Grand potential of free fermions on the four-dimensional hypercubic lattice with two types of bond at T = 1/2

The infinite four-dimensional hypercubic lattice has a site at each integer (r₁,r₂,r₃,r₄). Sites that differ by (1,0,0,0) or (0,1,0,0) share a bond of type 1, and those that differ by (0,0,1,0) or (0,0,0,1) share a bond of type 2. Spinless fermions hop with the one-particle matrix h, whose elements are −2 on type 1 and −1 on type 2, at zero chemical potential. With Boltzmann's constant 1, bound W = −T ln 2 − Ω, where Ω is the grand potential per site.

Bounds are rounded outwards (lower ones down, upper ones up), and the gaps between them come from the printed numbers.

Over h's eigenvalues ε, Ω = ⟨ε⟩/2 − T⟨ln 2cosh(ε/2T)⟩. So W is the mean of g(x) = (1/2) ln cosh(√x) over the spectrum of x = h². As a sum of T ln(1 + x/ν²) over Matsubara frequencies ν, g has derivatives of alternating sign. The largest absolute row sum of h is 12, so x ≤ 144.

Summing the squares in a row of hᵏ gives the diagonal of h²ᵏ.
h²: 4×2² + 4×1² = 20; h⁴: 20² + 4×8² + 20×4² + 4×2² + 4×1² = 996; h⁶: 4×96² + 4×57² + 24×24² + 32×12² + 4×8² + 16×6² + 8×3² + 4×1² = 69200; h⁸: 996² + 4×576² + 16×360² + 4×352² + 4×216² + 4×112² + 52×96² + 8×64² + 32×48² + 16×32² + 48×24² + 4×16² + 16×8² + 4×6² + 8×4² + 4×1² = 5757220.

For k = 0, 1, …, the moments mₖ = ⟨xᵏ⟩ begin 1, 20, 996, 69200, 5757220, 536331600, 53944653840, 5730617006400. The means of (144 − x)xᵏ begin 124, 1884, 74224, 4207580, 292708080, 23287096560.

A Gauss, Radau or Lobatto rule replaces the spectrum by a few weighted nodes with the same moments up to order K, fixing none, one or both ends of x's range as nodes. The others are the roots of a polynomial that is orthogonal under the weight which vanishes at those ends. The rule integrates a Hermite interpolant of g, whose remainder has one sign, so rules with a node at 0 give lower bounds and the others upper bounds.
K = 1: Lobatto gives (31/36) g(0) + (5/36) g(144), so W ≥ 0.785.
   Gauss gives g(20), so W ≤ 1.890.
K = 2: Radau gives (149/249) g(0) + (100/249) g(249/5), so W ≥ 1.277.
   Radau gives 0.9627 g(471/31) + (149/3993) g(144) ≈ 1.543 + 0.211, so W ≤ 1.754.
K = 3: Lobatto gives 0.5290 g(0) + 0.4572 g(39.40) + 0.01381 g(144) ≈ 0 + 1.276 + 0.078, so W ≥ 1.354.
   Gauss, from the roots of 149x² − 12320x + 97996, gives 0.8291 g(8.916) + 0.17092 g(73.769) ≈ 0.9515 + 0.6748, so W ≤ 1.627.
K = 4: Radau, from the roots of 24499x² − 2888825x + 59096945, gives 0.43524 g(0) + 0.48622 g(26.34) + 0.078539 g(91.57) ≈ 0 + 1.0792 + 0.3486, so W ≥ 1.427.
   Radau, from the roots of 805x² − 54371x + 344231, gives 0.7678 g(7.072) + 0.2258 g(60.47) + 0.006364 g(144) ≈ 0.757 + 0.800 + 0.036, so W ≤ 1.593.

Gaps are relative to the last row's midpoint, W ≈ 1.51.
K | W ≥ | W ≤ | gap/W
5 | 1.452 | 1.560 | 7.2%
6 | 1.475 | 1.547 | 4.8%
7 | 1.485 | 1.534 | 3.2%
8 | 1.494 | 1.528 | 2.3%
These rules and 8 exact moments took 0.07 s. The high-temperature series begins 5 − 83/2 + 6920/9 − 699091/36 ≈ −18687, with growing terms. Over a range of T, K = 8 gives:
T | W ≥ | W ≤
2 | 0.916701 | 0.916765
1 | 1.2611 | 1.2656
1/2 | 1.494 | 1.528
1/4 | 1.618 | 1.693
1/8 | 1.680 | 1.779

The derivatives of ½√x tanh(√x/2T) and of √x alternate too. At K = 8, the first gives the energy −1.835 ≤ ⟨H − μN⟩ ≤ −1.741 per site, hence for the entropy s = (⟨H − μN⟩ − Ω)/T, 0.01 ≤ s ≤ 0.27. The second gives −1.87 ≤ Ω ≤ −1.74 at T = 0.